Euler–Rayleigh sums for a finite-range well in two dimensions

(a) A particle in two dimensions has H = p² − λv, with ħ = 1, v = 1/r + 3 for r < 1 and v = 0 beyond. Enclose the coupling λ₁ above which it has a negative level with angular momentum ℓ = 1. Also bound the next such coupling λ₂ with the same symmetry.
(b) As in (a), with ℓ = 2.
(c) As in (a), with ℓ = 3.

Bounds are rounded outwards (lower ones down, upper ones up). Gaps and percentages come from the rounded numbers as printed.

(a) Writing ψ = re^(iθ)f(r) makes f a radial function in 4 dimensions, with ∇²f = f″ + 3f′/r and weight r³. At zero energy f ∝ 1/r² outside, so f′(1) = −2f(1). The regular solution of −∇²f = λvf is Σ(−λ)ᵏfₖ, with f₀ = 1, and each rⁿ in vfₖ puts rⁿ⁺²/((n + 2)(n + 4)) into fₖ₊₁. With cₖ = fₖ(1) + fₖ′(1)/2, Σ(−λ)ᵏcₖ is entire of order ½ and equals Π(1 − λ/λⱼ). Newton's identities give sₖ = Σλⱼ⁻ᵏ, and sₖ^(−1/k) < λ₁ < sₖ₋₁/sₖ.

Order 1:
  f₁ = r/3 + 3r²/8
  c₁ = 1/2 + 3/4 = 5/4
  s₁ = c₁ = 5/4
so λ₁ ≥ 0.8.

Order 2:
  f₂ = r²/24 + 11r³/120 + 3r⁴/64
  c₂ = 1/12 + 11/48 + 9/64 = 29/64
  s₂ = c₁s₁ − 2c₂ = 25/16 − 29/32 = 21/32
so λ₁ ≥ 1.234 and λ₁ ≤ 1.905.

Order 3:
  f₃ = r³/360 + 13r⁴/1440 + 103r⁵/11200 + 3r⁶/1024
  c₃ = 1/144 + 13/480 + 103/3200 + 3/256 = 4489/57600
  s₃ = c₁s₂ − c₂s₁ + 3c₃ = 105/128 − 145/256 + 4489/19200 = 2341/4800
so λ₁ ≥ 1.2704 and λ₁ ≤ 1.3456.

Order 4:
  f₄ = r⁴/8640 + r⁵/2016 + 1219r⁶/1612800 + 1823r⁷/3763200 + 9r⁸/81920
  c₄ = 1/2880 + 1/576 + 1219/403200 + 5469/2508800 + 9/16384 = 56617/7225344
  s₄ = c₁s₃ − c₂s₂ + c₃s₁ − 4c₄ = 2341/3840 − 609/2048 + 4489/46080 − 56617/1806336 = 3417101/9031680
so λ₁ ≥ 1.27505 and λ₁ ≤ 1.28906.

So 1.27505 ≤ λ₁ ≤ 1.28906, a gap of 1.1% of λ₁ itself. Numerically (uncertified) λ₁ ≈ 1.275946. On the same scale the lower bounds 0.80000, 1.23400, 1.27040 and 1.27505 miss it by 37%, 3.3%, 0.43% and 0.070%, and the upper bounds 1.90500, 1.34560 and 1.28906 by 49%, 5.5% and 1.0%.

Removing the first term from s₂, which works best, gives λ₂ ≥ (21/32 − 1/1.28906²)^(−1/2) ≥ 4.2, against about 5.60 (uncertified).

(b) Writing ψ = r²e^(2iθ)f(r) makes f a radial function in 6 dimensions, with ∇²f = f″ + 5f′/r and weight r⁵. At zero energy f ∝ 1/r⁴ outside, so f′(1) = −4f(1). The regular solution of −∇²f = λvf is Σ(−λ)ᵏfₖ, with f₀ = 1, and each rⁿ in vfₖ puts rⁿ⁺²/((n + 2)(n + 6)) into fₖ₊₁. With cₖ = fₖ(1) + fₖ′(1)/4, Σ(−λ)ᵏcₖ is entire of order ½ and equals Π(1 − λ/λⱼ).

Order 1:
  f₁ = r/5 + r²/4
  c₁ = 1/4 + 3/8 = 5/8
  s₁ = c₁ = 5/8
so λ₁ ≥ 1.6.

Order 2:
  f₂ = r²/60 + 17r³/420 + 3r⁴/128
  c₂ = 1/40 + 17/240 + 3/64 = 137/960
  s₂ = c₁s₁ − 2c₂ = 25/64 − 137/480 = 101/960
so λ₁ ≥ 3.08 and λ₁ ≤ 5.95.

Order 3:
  f₃ = r³/1260 + 19r⁴/6720 + 649r⁵/201600 + 3r⁶/2560
  c₃ = 1/720 + 19/3360 + 649/89600 + 3/1024 = 27767/1612800
  s₃ = c₁s₂ − c₂s₁ + 3c₃ = 101/1536 − 137/1536 + 27767/537600 = 15167/537600
so λ₁ ≥ 3.284 and λ₁ ≤ 3.73.

Order 4:
  f₄ = r⁴/40320 + r⁵/8640 + 337r⁶/1728000 + 2911r⁷/20697600 + 3r⁸/81920
  c₄ = 1/20160 + 1/3840 + 337/691200 + 2911/7526400 + 9/81920 = 140267/108380160
  s₄ = c₁s₃ − c₂s₂ + c₃s₁ − 4c₄ = 15167/860160 − 13837/921600 + 27767/2580480 − 140267/27095040 = 277799/33868800
so λ₁ ≥ 3.322 and λ₁ ≤ 3.44.

So 3.322 ≤ λ₁ ≤ 3.440, a gap of 3.5% of λ₁ itself. Numerically (uncertified) λ₁ ≈ 3.3348. On the same scale the lower bounds 1.600, 3.080, 3.284 and 3.322 miss it by 52%, 7.6%, 1.5% and 0.38%, and the upper bounds 5.950, 3.730 and 3.440 by 78%, 12% and 3.2%.

Removing the first term from s₂, which works best, gives λ₂ ≥ (101/960 − 1/3.44²)^(−1/2) ≥ 6.9, against about 9.82 (uncertified).

(c) Writing ψ = r³e^(3iθ)f(r) makes f a radial function in 8 dimensions, with ∇²f = f″ + 7f′/r and weight r⁷. At zero energy f ∝ 1/r⁶ outside, so f′(1) = −6f(1). The regular solution of −∇²f = λvf is Σ(−λ)ᵏfₖ, with f₀ = 1, and each rⁿ in vfₖ puts rⁿ⁺²/((n + 2)(n + 8)) into fₖ₊₁. With cₖ = fₖ(1) + fₖ′(1)/6, Σ(−λ)ᵏcₖ is entire of order ½ and equals Π(1 − λ/λⱼ).

Order 1:
  f₁ = r/7 + 3r²/16
  c₁ = 1/6 + 1/4 = 5/12
  s₁ = c₁ = 5/12
so λ₁ ≥ 2.4.

Order 2:
  f₂ = r²/112 + 23r³/1008 + 9r⁴/640
  c₂ = 1/84 + 23/672 + 3/128 = 187/2688
  s₂ = c₁s₁ − 2c₂ = 25/144 − 187/1344 = 139/4032
so λ₁ ≥ 5.38 and λ₁ ≤ 12.09.

Order 3:
  f₃ = r³/3024 + 5r⁴/4032 + 1109r⁵/739200 + 3r⁶/5120
  c₃ = 1/2016 + 25/12096 + 1109/403200 + 3/2560 = 15689/2419200
  s₃ = c₁s₂ − c₂s₁ + 3c₃ = 695/48384 − 935/32256 + 15689/806400 = 2923/604800
so λ₁ ≥ 5.91 and λ₁ ≤ 7.14.

So 5.91 ≤ λ₁ ≤ 7.14, a gap of 20% of λ₁ itself. Numerically (uncertified) λ₁ ≈ 6.083. On the same scale the lower bounds 2.40, 5.38 and 5.91 miss it by 61%, 12% and 2.8%, and the upper bounds 12.09 and 7.14 by 99% and 17%.

Removing the first term from s₂, which works best, gives λ₂ ≥ (139/4032 − 1/7.14²)^(−1/2) ≥ 8.2, against about 14.7 (uncertified).